The ground-state spin of Fe₆ as an offset stack of two triangles

All 6 sites are Fe³⁺ (s = 5/2). H = Σ J Sᵢ·Sⱼ over 9 bonds (model values, cm⁻¹):
J = 50 on 2–4, 3–5
J = 40 on 1–2, 1–3, 2–3, 3–4, 4–5, 4–6, 5–6
Without diagonalizing, which total spin from 0 to 15 has the least energy E(S)? M is the total Sᶻ.

Bounds are rounded outwards (lower ones down, upper ones up). Differences and the percentage come from the printed bounds.

Lieb–Mattis fails on the loop 1–2–3–1, with its 3 antiferromagnetic bonds. A best collinear state turns 2, 3, 6 down and frustrates 2–3, 4–5, for an energy −2375 + 2×500 = −1375 and |M| = 0.

S(A) sums the spins on the sites A, and a ⊗ b → c gives the sizes of two spins and of their sum. In a coupled state Sᵢ acts as gᵢS(A) (projection theorem), with g = 1 at first. Joining A to B adds the energy K times the product S(A)·S(B), where K = Σ J gᵢgⱼ over the bonds between them:
  Align S(1,4) to 5: g = 1/2.
  Align S(3,6) to 5: g = 1/2.
  S(1,4) with S₂, 5 ⊗ 5/2 → 5/2: product (8.75 − 30 − 8.75)/2 = −15, K = 40×(1/2) + 50×(1/2) = 45, energy −675; g scales by (30 − 15)/8.75 = 12/7 and −5/7.
  S(1,2,4) with S₅, 5/2 ⊗ 5/2 → 5: product (30 − 8.75 − 8.75)/2 = 6.25, K = 40×(6/7) = 240/7, energy 1500/7; g scales by 1/2 and 1/2.
  S(1,2,4,5) with S(3,6), 5 ⊗ 5 → 0: product (0 − 30 − 30)/2 = −30, K = 3×40×(3/7)×(1/2) + 40×(−5/14)×(1/2) + 50×(1/2)×(1/2) + 40×(1/2)×(1/2) = 575/14, energy −8625/7.
So min E ≤ −675 + 1500/7 − 8625/7 = −11850/7, with S = 0. A matrix-product state certifies E(0) ≤ −1712.3. Any sector with a lower bound above that is out.

Split H − 205M into solvable pieces, whose minima add up to a lower bound. M′ is a piece's own M:
  20 S₁·S₂ − 80M′ is least at 5/2 ⊗ 5/2 → 3: 20×(−2.75) − 80×3 = −295; likewise S₅·S₆
  20 S₁·S₃ − 55M′ is least at 5/2 ⊗ 5/2 → 2: 20×(−5.75) − 55×2 = −225; likewise S₄·S₆
  30 S₂·S₄ − 30M′ is least at 5/2 ⊗ 5/2 → 0: 30×(−8.75) − 30×0 = −262.5; likewise S₃·S₅
  10 S(1,2,3)² − 70M′ is least at spin 5/2: 10×8.75 − 70×(5/2) = −87.5; likewise S(4,5,6)²
  10 S(2,3,4)² − 25M′ is least at spin 1/2: 10×0.75 − 25×(1/2) = −5; likewise S(3,4,5)²
Bonds in several pieces get their full J: 2×20 = 40 on 1–2, 1–3, 2–3, 3–4; 30 + 20 = 50 on 2–4 (and bonds equivalent by symmetry). The pieces' fields total 80 + 70 + 55 = 205 on 1, 6; 80 + 70 + 30 + 25 = 205 on 2, 5; 70 + 55 + 30 + 2×25 = 205 on 3, 4. Subtract the squares' s(s+1) terms, 1050. The sum is −2×295 − 2×225 − 2×262.5 − 2×87.5 − 2×5 − 1050 = −2800, so at M = S, E(S) ≥ −2800 + 205S. That reaches −1712.3 at S ≈ 5.31, and excludes S ≥ 6.

A moment bound minimizes ⟨H⟩ requiring only ⟨O†O⟩ ≥ 0 for spin polynomials O of a given degree (at degree 3, scalars and vectors on connected sites), and that S² acts as S(S+1) in the moments used. Optimality adds two facts about a sector's lowest state: ⟨[H, Sᵢ·Sⱼ×Sₖ]⟩ = 0, and ⟨[O, [H, O]]⟩ ≥ 0 for O = Σ c Sᵢ·Sⱼ. Certified bounds on E(S) (costs are for S = 0), with a dash where one wasn't run:
S | multiplets | degree 1 (9 moments, <0.1 s) ≥ | degree 2 (75, <0.1 s) ≥ | + optimality (75, <0.1 s) ≥ | + degree 3 (309, 2 s) ≥ | trial ≤
0 | 111 | −1950.2 | −1718.3 | −1715.7 | −1712.9 | −1712.3
1 | 315 | −1946.1 | −1697.9 | −1694.4 | −1687.3 | −1686.6
2 | 475 | −1905.0 | −1649.7 | – | – | –
3 | 575 | −1834.0 | −1573.6 | – | – | –
4 | 609 | −1733.0 | −1468.8 | – | – | –
5 | 581 | −1600.9 | – | – | – | –
At S = 0 the degree 3 minimization didn't converge, so that bound holds but may be needlessly low.
The spins not listed are already excluded.

Degree 1 removes S = 5; degree 2 removes S = 1 to 4. E(0) is enclosed to 0.6 cm⁻¹ (0.035% of 1712.3). So the ground state has S = 0, as the collinear state suggests. The lowest level of another spin lies between −1687.3 + 1712.3 = 25 and −1686.6 + 1712.9 = 26.3 cm⁻¹ higher.

Uncertified, symmetrized ⟨Sᵢ·Sⱼ⟩ at S = 0 in the last relaxation (trial state in brackets), for one bond of each symmetry class: −7.07 (−7.07) on 1–2, −6.06 (−6.06) on 1–3, 3.55 (3.56) on 2–3, −7.54 (−7.54) on 2–4, −4.82 (−4.83) on 3–4.